Closing an energy window from both sides: two C–H σ bonds and one C–O σ bond of the molecule C=C(S)OC

The molecule C₃H₆OS (SMILES C=C(S)OC, with its heavy atoms numbered from the left). Bond lengths in Å: O–C5 1.41; C5–H9, C5–H10 1.09. We keep 6 electrons in 6 localized RHF/6-31G orbitals, and freeze the other 42. Filled in the mean field: 1 = σ(O–C5), 2 = σ(C5–H10), 3 = σ(C5–H9). Empty: 4 = σ*(O–C5), 5 = σ*(C5–H10), 6 = σ*(C5–H9).

H = Σ h_pq E_pq + ½ Σ (pq|rs)(E_pq E_rs − δ_qr E_ps), where E_pq = a_p†a_q + b_p†b_q, and a and b annihilate up and down electrons. Our bounds are for this finite model, defined by these rounded integrals, with h_pq = h_qp, (pq|rs) = (qp|rs) = (rs|pq) and all others zero. Repulsion integrals under 15 were replaced by their mean field. All energies are in millihartree.
h11 = −3371, h22 = −2978, h33 = −2981, h44 = −2401, h55 = −2107, h66 = −2103, h12 = −115, h13 = −118, h14 = 187, h15 = −48, h16 = −42, h23 = −146, h24 = 76, h25 = −352, h26 = −56, h34 = 74, h35 = −55, h36 = −351, h45 = −8, h46 = −5, h56 = 34
(11|11) = 812, (11|22) = 389, (11|33) = 392, (11|44) = 684, (11|55) = 393, (11|66) = 393, (22|22) = 692, (22|33) = 412, (22|44) = 441, (22|55) = 634, (22|66) = 415, (33|33) = 692, (33|44) = 446, (33|55) = 416, (33|66) = 639, (44|44) = 658, (44|55) = 445, (44|66) = 446, (55|55) = 630, (55|66) = 418, (66|66) = 639
(14|14) = 176, (23|23) = 18, (24|24) = 26, (25|25) = 158, (26|26) = 21, (34|34) = 26, (35|35) = 21, (36|36) = 160, (45|45) = 25, (46|46) = 25, (56|56) = 20
(11|12) = 17, (11|14) = 111, (11|24) = −38, (11|25) = 87, (11|34) = −37, (11|36) = 86, (11|45) = −19, (11|46) = −18, (11|56) = −22, (22|14) = −84, (22|15) = 24, (22|23) = 19, (22|35) = 28, (22|36) = 98, (22|46) = 23, (33|13) = 16, (33|14) = −81, (33|16) = 21, (33|23) = 20, (33|25) = 97, (33|26) = 28, (33|45) = 25, (33|46) = −16, (44|14) = 27, (44|24) = −23, (44|25) = 109, (44|34) = −25, (44|36) = 108, (44|56) = −18, (55|14) = −82, (55|15) = 18, (55|35) = 20, (55|36) = 101, (55|46) = 16, (66|14) = −83, (66|16) = 16, (66|25) = 101, (66|26) = 21, (66|36) = −15, (66|45) = 19
(12|24) = −16, (13|34) = −16, (14|25) = −34, (14|36) = −36, (15|45) = −15, (16|46) = −16, (23|26) = 17, (23|35) = 17, (23|56) = 15, (24|45) = 22, (25|36) = 42, (26|35) = 15, (26|56) = 18, (34|46) = 22, (35|56) = 18

We want a narrow window on the energy E of the lowest singlet. Is the lower bound or the trial state more at fault? The variational 2-RDM (two-electron reduced density matrix) lower bound, or bootstrap, is a semidefinite program. Its unknowns are the one- and two-body moments (expectation values), and it minimizes ⟨H⟩ under conditions that the true state meets. The moments that it finds, the minimizer, need not be those of any state. They can be taken real, and averaged over spin rotations. We start with the sum rules ⟨N⟩ = 6, ⟨E_pq N⟩ = 6⟨E_pq⟩ and ⟨S²⟩ = 0, and with ⟨O†O⟩ ≥ 0 for every O that removes two electrons (the P condition), adds two (Q) or moves one (G). At each step we try further conditions, going on to larger ones, up to a limit, if none gains much. We shortlist them by their results, and from that list keep the cheapest that gains at least half as much as the best. We then try some larger trial states, and take the smallest that would gain more than that condition did. As if full CI were out of reach, we allow at most 148 coefficients.

For orbital 1, say, n1 = E11, m1 = 2 − n1, S1 is its spin, and z1, s1 and d1 project on zero, single and double occupation. A configuration lists the number of electrons in each orbital. The upper bound comes from a cheap configuration-interaction (CI) trial state, here CI in the configurations 222000, 220002, 022200, 202020, 211011 and 121101, at −11774.913. Its main configurations, with their weights rounded down, are 222000 97.6%, 202020 0.77%, 220002 0.77%, 022200 0.63%, 211011 0.11%, 121101 0.06%. We start from the minimizer's likeliest configuration, and add others, now and later, in order of their gains in perturbation theory. Numbers are computed in floating point unless they are called proved. Proved bounds are rounded outwards. Unproved energies and gains can be off by 1 in their last digit, as we round them so that they add up. Working uses the printed numbers, an expectation value given without working uses the unrounded moments, and a 0 may be a small number rounded.

Step 1. P, Q and G give −11781.136, which leaves a gap of 6.223. We show a few of the moments, rounded, in units of 10⁻⁴. We mostly pick ones that differ a lot from the trial state's, or that a test below depends on.
moment | meaning | trial state | minimizer
d4 | σ*(O–C5) doubly occupied | 64 | 82
m1m2 | holes in σ(O–C5) times holes in σ(C5–H10) | 0 | 113
m2n4 | holes in σ(C5–H10) times electrons in σ*(O–C5) | 0 | 119
n4n5 | electrons in σ*(O–C5) times electrons in σ*(C5–H10) | 0 | 111
S1·S4 | spin correlation of σ(O–C5) and σ*(O–C5) | −5 | −8
E63² | a pair from σ(C5–H9) to σ*(C5–H9) | −1739 | −1893
E41E52 | electrons from σ(O–C5) to σ*(O–C5) and from σ(C5–H10) to σ*(C5–H10) | 0 | 543
Against the trial state, the minimizer changes the terms of H that move no electrons by +9.21. Among the others, it saves most on moving two electrons from σ(O–C5) and σ(C5–H10) to σ*(O–C5) and σ*(C5–H10) (−3.69), then a pair from σ(C5–H9) to σ*(C5–H9) (−2.46), then a pair from σ(C5–H10) to σ*(C5–H10) (−2.10).
With K = n4 + n5 + n6 electrons excited, ⟨K(K − 1)⟩/⟨K⟩ would be 1 for double excitations alone. It is 1.00 in the trial state and 1.92 in the minimizer, whose excitations come in larger bunches.

Erdahl's T1 condition is ⟨O†O + OO†⟩ ≥ 0 for any sum O of products of three annihilators. The three-body terms cancel. T2 is like T1, but for products of a creator followed by two annihilators. The negative eigenvalues of the whole T1 matrix, over spin orbitals, add up to −706 in those units, with most weight on products of the orbitals 346 (7%), 245 (7%), 235 (7%) and 236 (7%). Those of T2 add up to −3459, led by 4†14 (3%), 1†36 (2%), 1†25 (2%) and 4†25 (2%).

To find the numbered tests, we scan thousands of simple inequalities at the minimizer, and pick a few that it breaks, favouring short ones with a large estimated gain.

(1) The spin of σ(O–C5) can couple to σ*(O–C5) only while that holds one electron, and S1·S4 is −¾ in a singlet and ¼ in a triplet. So S1·S4 ≥ −¾ s4.
⟨¾ s4 + S1·S4⟩ = ¾(6) + (−8) = −3.5, which is impossible. The trial state gives 0.

(2) W = 3 S1·S4 + S3·S4 vanishes unless σ*(O–C5) has an unpaired electron. If only orbital 1 has one too, W ≥ −9/4, and if only 3 has, W ≥ −¾. If both have, W is 1 in the quartet and −1 ± ½√7 in the doublets. So, rounding down, W ≥ −(19/8) s4.
⟨(19/8) s4 + 3 S1·S4 + S3·S4⟩ = (19/8)(6) + 3(−8) + 0 = −9.75, which is impossible. The trial state gives 0.8.

Three sets in braces give the orbitals for each of O's three factors. Doublet or quartet limits O to that spin. We can ask that a few orbitals have a positive reduced density matrix, with only the electron numbers and spins that the other orbitals can complete. Its higher moments are new unknowns, shared with any other condition on those orbitals.
A condition's cost is its number of Lagrange multipliers: one for an equation or inequality, and r(r + 1)/2 for each spin block with r rows, which makes 2034 for P, Q and G. Its least eigenvalue is that of its matrix at the current minimizer, in the moments' units, with a row for each distinct product of operators. Its gain is the rise in the bound when we add it and solve again. A density matrix has a row for each allowed state. Higher moments are chosen to make the least eigenvalue as large as possible, even where kept conditions share them.
To search for good orbitals for a type of condition, we estimate the gains of many choices, solve with up to three of the most promising, and list the best. Other candidates may just take the orbitals of a numbered test. In all we solve with 7 conditions, and list 5.
condition | cost | least eigenvalue | gain
(1) alone | 1 | – | 0.130
quartet T2 on {2,3}†{2,5,6}{3,5,6} | 78 | −10 | 0.577
density matrix of {1,3,4} | 105 | −0.85 | 0.350
density matrix of {1,2,4} | 105 | −0.94 | 0.371
(2) for every choice of orbitals | 120 | – | 0.112
We keep quartet T2 on {2,3}†{2,5,6}{3,5,6}, and the gap falls to 5.646.

We can also lower the upper bound. The trial state has 8 coefficients, one for each spin-adapted configuration, and we try some with more.
trial state | coefficients | fall in energy
the same CI with 112110 and 200022 added | 11 | 1.495
CI with no singly occupied orbital (DOCI) | 20 | −2.196
CI with a fixed number of electrons in each group of orbitals (2 in {1,4}, 2 in {2,5}, 2 in {3,6}) | 37 | 2.203
multireference CISD (up to two electrons moved from 222000 or 202020) | 85 | 3.374
We move to the same CI with 112110 and 200022 added, at −11776.408, and the gap falls to 4.151.

Step 2.
moment | meaning | trial state | minimizer
d5 | σ*(C5–H10) doubly occupied | 78 | 93
m1m2 | holes in σ(O–C5) times holes in σ(C5–H10) | 6 | 104
m1n4 | holes in σ(O–C5) times electrons in σ*(O–C5) | 262 | 314
m1n5 | holes in σ(O–C5) times electrons in σ*(C5–H10) | 6 | 103
E41² | a pair from σ(O–C5) to σ*(O–C5) | −1563 | −1675
⟨K(K − 1)⟩/⟨K⟩ is 1.72, against 1.01 in the trial state.

The negative eigenvalues of T1 add up to −621, led by 235 (12%), 236 (11%), 146 (11%) and 145 (11%). Those of T2 add up to −2790, led by 6†25 (4%), 3†14 (4%), 5†36 (4%) and 2†14 (4%).

(3) The spin of σ*(C5–H10) can't pair fully with σ(C5–H10) and σ*(C5–H9) at once. They have spin j ≤ 1, and its product with a spin ½ is at least −(j + 1)/2. So S5·(S2 + S6) ≥ −s5.
⟨s5 + S2·S5 + S5·S6⟩ = 11 + (−7) + (−7) = −3, which is impossible. The trial state gives 1.6. Mixing in 3/4.6 ≈ 65% of the trial state would repair it, so alone it can close at most that much of the gap.

(4) An odd number of electrons in σ(O–C5), σ*(O–C5) and σ*(C5–H10) leaves a net spin. With Y = m1 − n4 − n5 + 1 and T = S1 + S4 − S5, Y + 2Tz is odd, so its square is at least 1, and averaging over rotations gives 3Y² + 4T² ≥ 3.
⟨Y²⟩ = ⟨1 + 3 m1 − n4 − n5 + 2 z1 + 2 d4 + 2 d5 − 2 m1n4 − 2 m1n5 + 2 n4n5⟩ = 10000 + 3(164) − 173 − 197 + 2(72) + 2(83) + 2(93) − 2(314) − 2(103) + 2(75) = 9934
⟨T²⟩ = ⟨¾ s1 + ¾ s4 + ¾ s5 + 2 S1·S4 − 2 S1·S5 − 2 S4·S5⟩ = ¾(20) + ¾(8) + ¾(11) + 2(−8) − 2(0) − 2(0) = 13.25
⟨3Y² + 4T² − 3⟩ = 3(9934) + 4(13.25) − 30000 = −145, which is impossible. The trial state gives 0.

Braces limit O to some orbitals.
We solve with 11 conditions, and list 6.
condition | cost | least eigenvalue | gain
(3) alone | 1 | – | 0.009
quartet T2 on {1,2,4} | 45 | −11 | 0.303
(3) for every choice of orbitals | 60 | – | 0.015
(4) for every choice of orbitals | 60 | – | 0.084
density matrix of {1,2,4} | 105 | −0.90 | 0.366
quartet T2 on {1,2,3,4,5}†{1,4,5}{2,4,5} | 465 | −17 | 0.513
We keep quartet T2 on {1,2,4}, and the gap falls to 3.848.

trial state | coefficients | fall in energy
the same CI with 220200, 202200, 020202, 002220, 220020, 202002, 211002 and 211020 added | 19 | 1.576
CISD (up to two electrons moved from 222000) | 55 | 1.313
multireference CISD (up to two electrons moved from 222000 or 220002) | 85 | 1.884
CI with at most two singly occupied orbitals | 110 | −2.836
We move to the same CI with 220200, 202200, 020202, 002220, 220020, 202002, 211002 and 211020 added, at −11777.984, and the gap falls to 2.272.

Step 3.
moment | meaning | trial state | minimizer
m1n5 | holes in σ(O–C5) times electrons in σ*(C5–H10) | 8 | 116
m1n6 | holes in σ(O–C5) times electrons in σ*(C5–H9) | 9 | 100
n4n5 | electrons in σ*(O–C5) times electrons in σ*(C5–H10) | 8 | 116
E41² | a pair from σ(O–C5) to σ*(O–C5) | −1610 | −1678
E65m1 | an electron from σ*(C5–H10) to σ*(C5–H9), times holes in σ(O–C5) | 0 | −66
Against the trial state, the minimizer changes the terms of H that move no electrons by +5.17. Among the others, it saves most on moving a pair from σ(O–C5) to σ*(O–C5) (−1.19), then a pair from σ(C5–H10) to σ*(C5–H10) (−0.69), then a pair from σ(C5–H9) to σ*(C5–H9) (−0.68).
⟨K(K − 1)⟩/⟨K⟩ is 1.82, against 1.03 in the trial state.

The negative eigenvalues of T1 add up to −593, led by 235 (8%), 146 (8%), 346 (7%) and 125 (6%). Those of T2 add up to −2704, led by 3†14 (3%), 4†14 (3%), 1†36 (3%) and 6†25 (3%).

(5) An odd number of electrons in σ(O–C5), σ*(O–C5) and σ*(C5–H9) leaves a net spin. With Y = m1 − n4 − n6 + 1 and T = S1 + S4 + S6, Y + 2Tz is odd, so 3Y² + 4T² ≥ 3.
⟨Y²⟩ = ⟨1 + 3 m1 − n4 − n6 + 2 z1 + 2 d4 + 2 d6 − 2 m1n4 − 2 m1n6 + 2 n4n6⟩ = 10000 + 3(164) − 174 − 202 + 2(72) + 2(81) + 2(92) − 2(313) − 2(100) + 2(90) = 9960
⟨T²⟩ = ⟨¾ s1 + ¾ s4 + ¾ s6 + 2 S1·S4 + 2 S1·S6 + 2 S4·S6⟩ = ¾(20) + ¾(12) + ¾(17) + 2(−8) + 2(−5) + 2(3) = 16.75
⟨3Y² + 4T² − 3⟩ = 3(9960) + 4(16.75) − 30000 = −53, which is impossible. The trial state gives 0.

T2′ extends T2 by letting each of its two squares add its own single annihilators, on any of the same orbitals, to O.
(6) This tests the amplitude for moving two electrons from σ(C5–H9) and σ*(C5–H10) to σ(C5–H10) and σ*(C5–H9) with the T2′ operators u = E65a2, v = E32a2 and w = m1a2, writing (u,v) for ⟨u†v + vu†⟩.
(u,u) = ⟨n5 − ½ m2n5 + ½ m2n6 − ½ n5n6 − 2 S5·S6⟩ = 197 − ½(370) + ½(46) − ½(50) − 2(−6) = 22
(v,v) = ⟨½ m3 + z2 − ½ m2m3⟩ = ½(207) + 90 − ½(44) = 171.5
(w,w) = ⟨m1 + 2 z1⟩ = 164 + 2(72) = 308
(u,v) = ⟨½ E23E65⟩ = ½(−138) = −69
(u,w) = ⟨E65m1⟩ = −66
(v,w) = ⟨½ E32m1⟩ = ½(16) = 8
For O = 7u + 3v + w, (O,O) = 49(22) + 9(171.5) + 308 + 42(−69) + 14(−66) + 6(8) = −844.5, which is impossible. The trial state gives 635. So alone it can close at most 844.5/1479.5 ≈ 57% of the gap.

We solve with 11 conditions, and list 8.
condition | cost | least eigenvalue | gain
(6) alone | 1 | – | 0.017
(5) for every choice of orbitals | 20 | – | 0.005
density matrix of {1,4,6} | 105 | −1.2 | 0.139
density matrices of {1,3,4}, {1,3,6}, {1,4,5} and {1,4,6} | 420 | −2.0 | 0.365
quartet T2 on {1,3,4,5,6}†{1,4,6}{3,4,6} | 465 | −16 | 0.333
quartet T2 on {1,2,3,4,5}†{1,4,5}{2,4,5} | 465 | −16 | 0.210
T2′ on {1,3,6}†{1,2}{2,5} | 541 | −9.9 | 0.047
T1 on {2,3,4,5,6} | 875 | −15 | 0.697
We keep the density matrices of {1,3,4}, {1,3,6}, {1,4,5} and {1,4,6}, and the gap falls to 1.907.

trial state | coefficients | fall in energy
the same CI with 112200, 121200, 121002 and 122100 added | 23 | 0.379
the same CI with 112200, 121200, 121002, 122100, 112020, 011211, 101121 and 110112 added | 30 | 0.562
multireference CISD (up to two electrons moved from 222000 or 220002) | 85 | 0.308
CISDT (up to three electrons moved from 222000) | 120 | −0.243
We move to the same CI with 112200, 121200, 121002 and 122100 added, at −11778.363, and the gap falls to 1.528.

Step 4. The unit is now 10⁻⁵.
moment | meaning | trial state | minimizer
d5 | σ*(C5–H10) doubly occupied | 828 | 912
m1m2 | holes in σ(O–C5) times holes in σ(C5–H10) | 87 | 469
m2n4 | holes in σ(C5–H10) times electrons in σ*(O–C5) | 144 | 572
S3·S5 | spin correlation of σ(C5–H9) and σ*(C5–H10) | 26 | 56
E52² | a pair from σ(C5–H10) to σ*(C5–H10) | −17925 | −18321
⟨K(K − 1)⟩/⟨K⟩ is 1.32, against 1.03 in the trial state.

The negative eigenvalues of T1 add up to −3584, led by 256 (8%), 235 (8%), 245 (8%) and 236 (8%). Those of T2 add up to −13229, led by 1†25 (3%), 5†25 (3%), 5†36 (3%) and 3†25 (3%).

(7) The spin of σ(C5–H9) can couple to σ*(C5–H10) only while that holds one electron. So S3·S5 ≤ ¼ s5.
⟨¼ s5 − S3·S5⟩ = ¼(128) − 56 = −24, which is impossible. The trial state gives 16.3. So alone it can close at most 24/40.3 ≈ 60% of the gap.

We solve with 12 conditions, and list 7.
condition | cost | least eigenvalue | gain
(7) alone | 1 | – | 0.008
(7) for every choice of orbitals | 30 | – | 0.008
T1 on {2,3,5,6} | 220 | −92 | 0.266
quartet T2 on {2,3,5,6} | 300 | −101 | 0.376
density matrices of {1,2,5}, {2,3,5}, {2,4,5} and {3,5,6} | 420 | −5.1 | 0.160
density matrix of {2,3,5,6} | 860 | −3.9 | 0.615
T1 on {2,3,4,5,6} | 875 | −133 | 0.496
We keep quartet T2 on {2,3,5,6}, and the gap falls to 1.152.

trial state | coefficients | fall in energy
the same CI with 112020 and 011211 added | 26 | 0.106
the same CI with 112020, 011211, 101121 and 110112 added | 30 | 0.183
the same CI with 112020, 011211, 101121, 110112, 220011, 202011, 021201 and 112011 added | 35 | 0.215
multireference CISD (up to two electrons moved from 222000, 220002 or 202020) | 112 | 0.219
The condition gained more, so the trial state stays.

Step 5. The unit is now 10⁻⁴.
moment | meaning | trial state | minimizer
m1m2 | holes in σ(O–C5) times holes in σ(C5–H10) | 9 | 45
m2n4 | holes in σ(C5–H10) times electrons in σ*(O–C5) | 14 | 55
n4n5 | electrons in σ*(O–C5) times electrons in σ*(C5–H10) | 8 | 42
E41² | a pair from σ(O–C5) to σ*(O–C5) | −1640 | −1665
E52E63 | electrons from σ(C5–H10) to σ*(C5–H10) and from σ(C5–H9) to σ*(C5–H9) | −524 | −568
Against the trial state, the minimizer changes the terms of H that move no electrons by +2.80. Among the others, it saves most on moving two electrons from σ(C5–H10) and σ(C5–H9) to σ*(C5–H10) and σ*(C5–H9) (−0.45), then a pair from σ(O–C5) to σ*(O–C5) (−0.44), then a pair from σ(C5–H10) to σ*(C5–H10) (−0.42).
⟨K(K − 1)⟩/⟨K⟩ is 1.27, against 1.03 in the trial state.

The negative eigenvalues of T1 add up to −262, led by 134 (10%), 245 (9%), 256 (9%) and 136 (8%). Those of T2 add up to −963, led by 1†25 (4%), 5†14 (4%), 2†14 (4%) and 4†25 (3%).

We solve with 10 conditions, and list 4.
condition | cost | least eigenvalue | gain
T1 on {1,2,4,5} | 220 | −9.6 | 0.057
quartet T2 on {1,2,3,5,6}†{2,5,6}{3,5,6} | 465 | −4.4 | 0.116
density matrix of {2,3,5,6} | 860 | −0.11 | 0.239
quartet T2 on {1,2,3,5,6} | 1275 | −8.2 | 0.264
We keep the density matrix of {2,3,5,6}, and the gap falls to 0.913.

trial state | coefficients | fall in energy
the same CI with 112020 and 011211 added | 26 | 0.106
the same CI with 112020, 011211, 101121 and 110112 added | 30 | 0.183
the same CI with 112020, 011211, 101121, 110112, 220011, 202011, 021201 and 112011 added | 35 | 0.215
multireference CISD (up to two electrons moved from 222000, 220002 or 202020) | 112 | 0.219
The condition gained more, so the trial state stays.

Step 6.
moment | meaning | trial state | minimizer
m1m2 | holes in σ(O–C5) times holes in σ(C5–H10) | 9 | 44
m2n4 | holes in σ(C5–H10) times electrons in σ*(O–C5) | 14 | 51
n4n5 | electrons in σ*(O–C5) times electrons in σ*(C5–H10) | 8 | 42
E41² | a pair from σ(O–C5) to σ*(O–C5) | −1640 | −1661
E52² | a pair from σ(C5–H10) to σ*(C5–H10) | −1793 | −1817
⟨K(K − 1)⟩/⟨K⟩ is 1.22, against 1.03 in the trial state.

The negative eigenvalues of T1 add up to −205, led by 134 (11%), 245 (10%), 256 (9%) and 136 (8%). Those of T2 add up to −733, led by 1†25 (5%), 5†14 (4%), 2†14 (4%) and 4†25 (4%).

Three-positivity is ⟨O†O⟩ ≥ 0 for every O with terms of degree one and three, with the three-body moments as new unknowns.
We solve with 12 conditions, and list 5.
condition | cost | least eigenvalue | gain
T1 on {1,2,3,4} | 220 | −1.4 | 0.081
density matrix of {1,3,4,6} | 860 | −0.25 | 0.170
three-positivity on {1,2,5} | 1094 | −1.8 | 0.030
quartet T2 on {1,2,3,5,6} | 1275 | −4.9 | 0.155
quartet T2 on {1,2,4,6}†{1,3,4,5,6}{2,3,4,5,6} | 1830 | −6.7 | 0.202
We keep the density matrix of {1,3,4,6}, and the gap falls to 0.743.

trial state | coefficients | fall in energy
the same CI with 112020 and 011211 added | 26 | 0.106
the same CI with 112020, 011211, 101121 and 110112 added | 30 | 0.183
the same CI with 112020, 011211, 101121, 110112, 220011, 202011, 021201 and 112011 added | 35 | 0.215
multireference CISD (up to two electrons moved from 222000, 220002 or 202020) | 112 | 0.219
We move to the same CI with 112020, 011211, 101121 and 110112 added, at −11778.546, and the gap falls to 0.560.

We stop here, at our limit of six steps.

These six additions cost 2563. Leaving out each addition in turn would lose 0.000, 0.036, 0.075, 0.000, 0.261 and 0.170. So quartet T2 on {2,3,5,6}, for one, could now be dropped. For comparison, with the last trial state, P, Q and G would leave 0.422 with all of T1 at a cost of 2695, or 0.136 with all of T2′ at a cost of 30201.

For the conditions that we kept, the Lagrange multipliers write H as a constant plus terms with nonnegative expectation values (a sum-of-squares certificate, too long to print). Rounding them and the trial state, checking in exact arithmetic and rounding the result outwards proves −11779.107 ≤ E ≤ −11778.546.
Evaluating the certificate in the trial state shows where the remaining gap is, rounded so as to add up: 0.050 in P, 0.061 in Q, 0.233 in G, 0.007 in quartet T2 on {1,2,4}, 0.064 in the density matrices of {1,3,4}, {1,3,6}, {1,4,5} and {1,4,6}, 0.077 in the density matrix of {2,3,5,6} and 0.068 in the density matrix of {1,3,4,6}. The other conditions have under 0.001 each. Full CI, which is affordable here, gives −11778.661, so 0.115 of the gap is the trial state's own error.